Relaxation rate of a birth–death process with saturable gain

A count n = 0, 1, 2, … rises by one at rate b(n) = n²/(n² + 4) + 6(n + 1)/(n + 7) (cooperative self-activation + saturable gain) and falls by one at rate d(n) = n (decay). Bound the generator's gap Δ, with no cut-off on n.

Bounds are rounded outwards (lower ones down, upper ones up), and the constant B in Hardy's inequality is rounded up. Percentages come from the printed bounds.

For any observable f, the differences f(n+1) − f(n) decay under a tridiagonal matrix whose row n is −d(n), a(n) = b(n) + d(n+1), −b(n+1). Constants drop out, so its lowest level is Δ. A positive trial vector with successive ratios v(n) gives Chen's Barta-type bound Δ ≥ inf κ(n), κ = a(n) − d(n)/v(n−1) − b(n+1)v(n).
With v = 1, κ = (n⁶ + 17n⁵ + 59n⁴ + 175n³ + 196n² − 48n + 176)/[(n + 8)(n + 7)(n² + 2n + 5)(n² + 4)], and runs 11/70, 0.2, 53/130, 0.565, 0.665, 0.731, …. Its least value is at n = 0, so Δ ≥ 11/70.

From π(n+1)/π(n) = b(n)/d(n+1), the equilibrium π runs 0.2240, 0.1920, 0.1632, 0.1360, 0.1052, 0.0742, 0.0478, 0.0282, 0.0153, 0.0077, 0.0036, …, with median 2. Hardy's inequality gives Δ ≥ 1/(4B), where B is the largest product of a tail's probability and the resistance Σ1/(πb) between it and the median. From the unrounded π, the largest on each side are 0.224 × 8.27 for n ≤ 0 and 0.285 × 4.83 for n ≥ 4. So Δ ≥ 1/(4 × 1.86) ≥ 0.134.

To force κ ≥ x, take p(n) = b(n+1)v(n) from the pivots p(n) = a(n) − x − b(n)d(n)/p(n−1):
n | b | d | a | p at x = 0.46, rounded down | at 0.47, up
0 | 6/7 | 0 | 13/7 | 1.397 | 1.388
1 | 1.7 | 1 | 3.7 | 2.023 | 2.006
2 | 2.5 | 2 | 5.5 | 2.568 | 2.538
3 | 201/65 | 3 | 461/65 | 3.019 | 2.968
4 | 194/55 | 4 | 469/55 | 3.393 | 3.304
5 | 112/29 | 5 | 286/29 | 3.71 | 3.548
6 | 537/130 | 6 | 1447/130 | 3.99 | 3.676
7 | 1615/371 | 7 | 4583/371 | 4.256 | 3.594
8 | 386/85 | 8 | 1151/85 | 4.545 | 2.963
9 | 1599/340 | 9 | 4999/340 | 4.93 | −0.05206
10 | 2141/442 | 10 | 7003/442 | – | –
As p(9) ≥ b(10), continue with v = 1. Then κ(10 + j) − 0.46 ≥ (27j⁶ + 2079j⁵ + 64215j⁴ + 1032485j³ + 9180538j² + 42955656j + 82720800)/[50(j + 17)(j + 18)(j² + 20j + 104)(j² + 22j + 125)] ≥ 0, so Δ ≥ 0.46. The pivot −0.05206 shows that a finite block has a level at or below 0.47, so Δ ≤ 0.47.

The same two tests, with x optimized:
pivots kept | tail v | Δ ≥ | Δ ≤ | width over the best upper bound | seconds
3 | 1 | 0.277 | 0.880 | 131% | 0.4
5 | 1 | 0.403 | 0.615 | 46% | 0.4
8 | 1 | 0.4554 | 0.491 | 7.7% | 0.3
10 | 1 | 0.4607 | 0.4693 | 1.9% | 0.4
13 | 1 | 0.461771 | 0.46243 | 0.14% | 0.4
15 | 1 | 0.461820 | 0.461909 | 0.019% | 0.4
18 | 1 | 0.461826 | 0.461830 | <0.001% | 0.4

So 0.461826 ≤ Δ ≤ 0.461830, a width of under 0.001% of the upper bound. Hardy reaches 29% of that bound, and v = 1 reaches 34%. The test function n has ⟨b⟩/Var n ≈ 2.46/4.98, about 1.07 times that bound (uncertified).